An infinite sheet of corner-sharing squares of SnH₂, with a cell of 8.4 bohr and model ions

The sheet has two perpendicular axes of 8.4 bohr, and each cell holds Sn at (0, 0, 0) and H at (1/2, 0, 0), (0, 1/2, 0), given as two fractions of those axes and a height z in bohr. The atoms are clamped model ions, with Z = 4, r_c = 1.1 for Sn, and Z = 1, r_c = 0 for H (a bare nucleus). They repel as point charges, and attract an electron by −Z[erf(2r/r_c + 2) + erf(2r/r_c − 2)]/2r. Electrons, N = 6 per cell, move in all of three-dimensional space with kinetic energy p²/2 and repulsion 1/r (atomic units). Bound the ground-state energy per cell, e, in the limit of large periodic supercells. Then do the same for a second geometry (trigonal-prismatic (1H) layer), with N = 6. That sheet has two axes of 6.3 bohr at 120°, and each cell holds Sn at (0, 0, 0) and H at (1/3, 2/3, 2.7), (1/3, 2/3, −2.7), given as two fractions of those axes and a height z in bohr.

Bounds are rounded outwards (lower ones down, upper ones up). Gaps, percentages and bounds on energy differences come from the printed numbers.

From below. Replace the repulsion by erf(r/s)/r with s = 2.2, which is smaller and has a positive Fourier transform. Its energy then lies above its tangent at any reference charge (Onsager). Neutralize each ion by Gaussian clouds ∝ exp(−r²/w²), with the charges Sn 2.1 (w = 2.4) + 1.9 (w = 2.3); H 0.6 (w = 0.5) + 0.4 (w = 0.93). The electrons become independent, and a cloud of charge q adds q erf(r/√(w² + s²))/r to its ion's potential, which makes it short-ranged:

r | 0.7 | 1 | 3 | 4 | 6
Sn | 0.51 | −0.24 | −0.25 | −0.079 | −0.0056
H | −0.95 | −0.54 | −0.022 | −0.0036 | ≈ 0

The constants per cell are −N/(s√π) = −1.539 for the electrons' self-energy, −2.731 for the clouds', and 0.285 from the leftover repulsions Σqq′ erfc(d/√(w² + w′² + s²))/d between sites at distance d. They come from these pairs, at unrounded d:

pair | d | number per cell | energy
Sn–H | 4.200 | 4 | 0.273
Sn–Sn | 8.400 | 2 | 0.011
others | – | – | 0.0006

Neumann walls can only lower the levels, so cut space at a centred slab of thickness 12. Outside it the potential exceeds −0.0058, so nothing there lies below the Fermi level, −0.114. Each screened ion's potential is negative from the walls on, so adding its mirror images lowers the potential inside and makes it periodic. Those bands are certified with 4234 cosine and plane waves, where a Schur complement for the others costs 0.024, and on 64 k-points, where concavity in k costs 0.013. With both allowances they sum to at least −1.657, and the occupied ones, with all but the farthest waves' part of that complement, are:

band | parity | near k = 0 | sampled range | electrons | energy
1 | even in z | −0.405 | −0.405 to −0.341 | 2 | −0.757
2 | even in z | −0.210 | −0.280 to −0.210 | 2 | −0.518
3 | even in z | −0.114 | −0.269 to −0.114 | 2 | −0.363
The energies total −1.638. Concavity, the farthest waves and rounding take off another 0.019.

From above. Take Bloch orbitals that vanish on the walls (3993 waves, periodic parts frozen around each of 25 k-points). Confining the electric field to the slab can only raise its energy (Thomson), which bounds the electrostatics by an Ewald sum over mirror images, whose cores only repel. The freezing damps exchange at separation r by no more than a factor 1 − (r/23)², and what lies beyond is negative and dropped.

trial state | kinetic | ions and Hartree ≤ | exchange ≤ | e ≤ | time
unpolarized | 1.917 | −4.959 | −1.339 | −4.38 | 8 s

The lower bound depends on the clouds as follows, each with its own s. The sums list the three constants in the order above, and gaps are relative to the trial state's exchange energy.

clouds | s | constants + bands | e ≥ | gap to −4.40, over 1.339 | time
points (w = 0) | 2.9 | −1.167 − 3.502 + 0.157 − 1.605 | −6.12 | 128% | 24 s
Sn 4 (w = 2.3); H 1 (w = 0.68) | 2.2 | −1.539 − 2.769 + 0.269 − 1.604 | −5.65 | 93% | 23 s
Sn 2.1 (w = 2.4) + 1.9 (w = 2.3); H 0.6 (w = 0.5) + 0.4 (w = 0.93) | 2.2 | −1.539 − 2.731 + 0.285 − 1.657 | −5.65 | 93% | 23 s

At fixed clouds, s trades two losses, measured here in the best trial state: the dropped repulsion erfc(r/s)/r, mirror images included, and the energy of the density's fluctuations about its mean.

s | dropped repulsion | fluctuations | constants + bands | e ≥
0.99 | 0.136 | 2.20 | −3.419 − 3.419 + 0.098 − 0.310 | −7.05
1.5 | 0.292 | 1.15 | −2.257 − 3.104 + 0.153 − 0.718 | −5.93
2.2 | 0.583 | 0.592 | −1.539 − 2.731 + 0.285 − 1.657 | −5.65
2.8 | 0.890 | 0.377 | −1.209 − 2.456 + 0.451 − 2.561 | −5.78
3.3 | 1.18 | 0.275 | −1.026 − 2.254 + 0.625 − 3.341 | −6.00

The walls can also be moved in. The spreads are the electrons' uncertified rms z.

slab | potential outside ≥ | e ≥ (Neumann) | spread | e ≤ (Dirichlet) | spread
7 | −0.17 | −5.75 | 1.34 | −4.30 | 1.09
10 | −0.024 | −5.65 | 1.18 | −4.40 | 1.24
12 | −0.0058 | −5.65 | 1.16 | −4.38 | 1.35

So −5.65 ≤ e ≤ −4.40, a gap of 0.208 per electron. Per cell it is 93% of the trial exchange energy and 28% of the upper bound's size. Narrowing the slab to 7 costs 0.10 below and 0.08 above. At s = 2.2 the two losses make up 45.9% and 46.6% of the widest slab's gap of 1.27, and the band sum's allowances 2.9%, which leaves 4.6% for the rest.

The second sheet. With s = 2 and the clouds Sn 4 (w = 2.3); H 1 (w = 1.1), the pair terms include 0.255 from 6 Sn–H at 4.530, 0.150 from 3 Sn–Sn at 6.300 and 0.002 from 6 Sn–H at 7.760. In a slab of 14, the floor outside is −0.0026 and the bands fill to −0.112:

band | parity | near k = 0 | sampled range | electrons | energy
1 | even in z | −0.464 | −0.464 to −0.292 | 2 | −0.765
2 | odd in z | −0.283 | −0.283 to −0.182 | 2 | −0.449
3 | even in z | −0.096 | −0.275 to −0.095 | 1.72 | −0.353
4 | even in z | 0.079 | −0.169 to 0.079 | 0.28 | −0.040
The energies total −1.607. Concavity, the farthest waves and rounding take off another 0.015.

trial state | kinetic | ions and Hartree ≤ | exchange ≤ | e ≤ | time
unpolarized | 1.952 | −4.984 | −1.370 | −4.40 | 30 s

clouds | s | constants + bands | e ≥ | gap to −4.40, over 1.370 | time
points (w = 0) | 2.7 | −1.254 − 3.761 + 0.103 − 1.334 | −6.25 | 135% | 156 s
Sn 4 (w = 2.3); H 1 (w = 1.1) | 2 | −1.693 − 2.809 + 0.408 − 1.622 | −5.72 | 96% | 162 s
Sn 4 (w = 2.3); H 0.6 (w = 0.75) + 0.4 (w = 1.6) | 2 | −1.693 − 2.806 + 0.418 − 1.636 | −5.72 | 96% | 147 s

s | dropped repulsion | fluctuations | constants + bands | e ≥
0.9 | 0.120 | 2.50 | −3.761 − 3.303 + 0.158 − 0.337 | −7.25
1.4 | 0.284 | 1.27 | −2.418 − 3.088 + 0.237 − 0.753 | −6.03
2 | 0.577 | 0.684 | −1.693 − 2.809 + 0.408 − 1.622 | −5.72
2.5 | 0.905 | 0.452 | −1.354 − 2.584 + 0.625 − 2.518 | −5.84
3 | 1.31 | 0.318 | −1.128 − 2.374 + 0.918 − 3.554 | −6.14

slab | potential outside ≥ | e ≥ (Neumann) | spread | e ≤ (Dirichlet) | spread
11 | −0.039 | −5.74 | 2.17 | −4.37 | 2.07
12 | −0.017 | −5.73 | 2.14 | −4.39 | 2.11
14 | −0.0026 | −5.72 | 2.12 | −4.40 | 2.14

So −5.72 ≤ e ≤ −4.40, a gap of 0.220 per electron. Per formula unit, the second energy minus the first lies between −1.32 and 1.25, and the upper bounds agree to these digits.